Pairing the squares of a quadratic Hamiltonian

A particle in the plane has coordinates x, y and momenta p, q, with [x, p] = [y, q] = i. Find the lowest energy E₀ of H = (−6y + p + q)² + q² + (3x + 3y)² + (x + 2y)².

The product state's energy is rounded up. Percentages come from the rounded numbers as printed.

Number the squared operators in order, with [Lⱼ, Lₖ] = icⱼₖ. Then Lⱼ² + Lₖ² ≥ |cⱼₖ|, the difference being (Lⱼ ± iLₖ)†(Lⱼ ± iLₖ). The pairings give
  c₁₂ = −6 and c₃₄ = 0: H ≥ 6
  c₁₃ = −3 − 3 = −6 and c₄₂ = 2: H ≥ 8
  c₁₄ = −1 − 2 = −3 and c₂₃ = −3: H ≥ 6

Rotating L₂, L₃ and L₄ keeps H, and turns the first pairing's bound into n·(e ± b) for any unit vector n, where e and b are the two columns above. A rotation of all four makes two pairs that commute with each other, so the best n is sharp. Here e + b = (−6, −4, −6) and e − b = (−6, −8, 0), with squared lengths 88 and 100. So E₀ = 10.

With symmetrized products, H = 10x² + 22xy + 49y² − 12yp − 12yq + p² + 2pq + 2q². The best centred product state has √(10·1) + √(49·2 − 6²) = √10 + √62 < 11.037, which is 10% too high, while the best plain pairing, 8, is 20% too low.